TM gap above band 4 of a square photonic crystal of round rods, with plane group p4

Light in the plane of an infinite crystal obeys −∇²E = (2πν)² εE, for the field perpendicular to the plane, where ν is 1 over the vacuum wavelength. The cell is spanned by perpendicular vectors of length 1. With centres in fractional coordinates, ε = 4 in discs of radius 0.12 centred at (0.2, 0.3), (0.3, 0.8), (0.7, 0.2) and (0.8, 0.7); ε = 4 in a disc of radius 0.06 centred at (1/2, 1/2); and ε = 1 elsewhere. Bound max ν₄(k) and min ν₅(k) over the Brillouin zone.

Bounds, including that on |k|, are rounded outwards (lower ones down, upper ones up). So are the percentages that bound gap/midgap, which come from the printed bounds on ν.

Wave vectors are listed in the reciprocal basis, so exp(2πi G·r) is periodic for integers G = (h, j), and |G|² = h² + j². The discs fill f = 4×π×0.12² ≈ 0.1810 and π×0.06² ≈ 0.01131 of the cell. So ε has mean 1.577 and Fourier coefficients 3 × Σ f F S, where F = 2J₁(x)/x at x = 2π|G| × radius, and S is the mean of exp(−2πi G·r) over the centres. These are the first few, with each entry calculated from unrounded values:

G | G² | x | F | S | coefficient
(1, 0) | 1 | 0.75, 0.38 | 0.931, 0.982 | 0, −1 | −0.033
(1, 1) | 2 | 1.07, 0.53 | 0.864, 0.965 | −0.095, 1 | −0.012
(2, 0) | 4 | 1.51, 0.75 | 0.741, 0.931 | −0.809, 1 | −0.294
(2, 1) | 5 | 1.69, 0.84 | 0.684, 0.914 | −0.559, −1 | −0.239
(1, 2) | 5 | 1.69, 0.84 | 0.684, 0.914 | 0.559, −1 | 0.177
(2, 2) | 8 | 2.13, 1.07 | 0.530, 0.864 | 0.655, 1 | 0.217
(3, 0) | 9 | 2.26, 1.13 | 0.483, 0.848 | 0, −1 | −0.029

Write [g] for a function's matrix in the kept plane waves. Ritz's method, with [ε], gives upper bounds. By Cauchy–Schwarz, multiplication by a positive g is at least the operator that is [1/g]⁻¹ on those waves and 0 on the rest. Apply that to g = c − ε, with a constant c > 4. The omitted waves then decouple and see ε = c. So replacing [ε] by c − [1/g]⁻¹ gives lower bounds, so long as each omitted wave has |k + G|² ≥ cν².

Symmetry and time reversal leave 1/4 of the zone, a triangle with corners Γ = (0, 0), M = (1/2, 1/2) and M′ = (1/2, −1/2). There |k| ≤ 0.7072, so c = (least omitted |G| − 0.7072)²/1.13², rounded down, serves up to ν = 1.13. Where a coarse search puts the edges:

waves | next G² | c | ν₄ at (1/8, 1/8) | ν₅ at Γ | time
13 | 5 | 1.83 | ≤ 0.821, no lower bound | ≤ 0.886, no lower bound | 3 ms
45 | 16 | 8.49 | [0.782, 0.798] | [0.847, 0.878] | 7 ms
137 | 45 | 28.2 | [0.7941, 0.7969] | [0.8710, 0.8744] | 28 ms
349 | 113 | 77.1 | [0.79596, 0.79651] | [0.87320, 0.87387] | 0.4 s

With 349 waves, the symmetry points and corners have:

k | vacuum ν² | ν₄ | ν₅
Γ | 0, 1 (×4) | [0.783, 0.785] | [0.873, 0.874]
X = (1/2, 0) | 1/4 (×2), 5/4 (×4) | [0.756, 0.758] | [0.957, 0.959]
M | 1/2 (×4), 5/2 (×8) | [0.559, 0.561] | [1.060, 1.062]

The quadratic form is convex in k. So on a triangle, the top Ritz value in the centre's four lowest states is greatest at a corner, and bounds ν₄ from above. Five triangles give ν₄ ≤ 0.8371:

corners | its ν there
Γ, (1/4, 0), (1/4, −1/4) | 0.8098, 0.7996, 0.8131
Γ, (1/4, 1/4), (1/2, 0) | 0.8371, 0.7958, 0.8009
(1/4, −1/4), (1/2, 0), M′ | 0.7726, 0.8211, 0.5878
(1/4, 0), (1/2, 0), (1/4, −1/4) | 0.8071, 0.7865, 0.7842
(1/4, 1/4), M, (1/2, 0) | 0.7731, 0.5848, 0.8209

For ν₅, take the lower-bound form, replace it by its tangent in k at the centre, and add a large penalty, of rank four, on its own four lowest states there. The least eigenvalue is then at most ν₅², and concave in k, so it's least at a corner. Five triangles give ν₅ ≥ 0.8128:

corners | its ν there
Γ, (1/4, 0), (1/4, −1/4) | 0.8339, 0.9073, 0.9628
Γ, (1/4, 1/4), (1/2, 0) | 0.8128, 0.9551, 0.9295
(1/4, −1/4), (1/2, 0), M′ | 0.9721, 0.8916, 1.0396
(1/4, 0), (1/2, 0), (1/4, −1/4) | 0.9089, 0.9281, 0.9606
(1/4, 1/4), M, (1/2, 0) | 0.9728, 1.0391, 0.8983

Now bisect the worst cell repeatedly, each half keeping its parent's bound if that is better.

triangles | max ν₄ ≤ | min ν₅ ≥ | gap/midgap ≥ | time
1 + 1 | 0.9126 | 0.7866 | not proved | 0.1 s
5 + 5 | 0.8371 | 0.8128 | not proved | 0.6 s
20 + 20 | 0.8039 | 0.8727 | 8.2% | 2.4 s
80 + 80 | 0.7968 | 0.8732 | 9.1% | 9.3 s
240 + 80 | 0.7966 | 0.8732 | 9.1% | 14 s

So 0.7966 < ν < 0.8732 has no TM mode. Conversely ν₄ ≥ 0.79596 at (1/8, 1/8) and ν₅ ≤ 0.87387 at Γ, which encloses both edges and limits the ratio to 9.4%. Before rounding, the cutoff's uncertainty in those two levels makes up 94% of the enclosures' combined width. Those two Ritz states hold 80% and 36% of their electric energy where ε = 4.

TE modes fill this gap: band 4 runs from below 0.63 at M to above 0.938 at X = (1/2, 0).

With 145 waves and other sizes:

radius | max ν₄ | min ν₅
0.105, 0.045 | [0.835, 0.841] | [0.918, 0.923]
0.115, 0.055 | [0.806, 0.812] | [0.886, 0.892]
0.125, 0.065 | [0.780, 0.785] | [0.852, 0.857]
0.135, 0.075 | [0.757, 0.762] | [0.817, 0.822]

Raising ε anywhere lowers every frequency, so 0.812 < ν < 0.852 stays free of TM modes even if each radius errs independently by up to 0.005.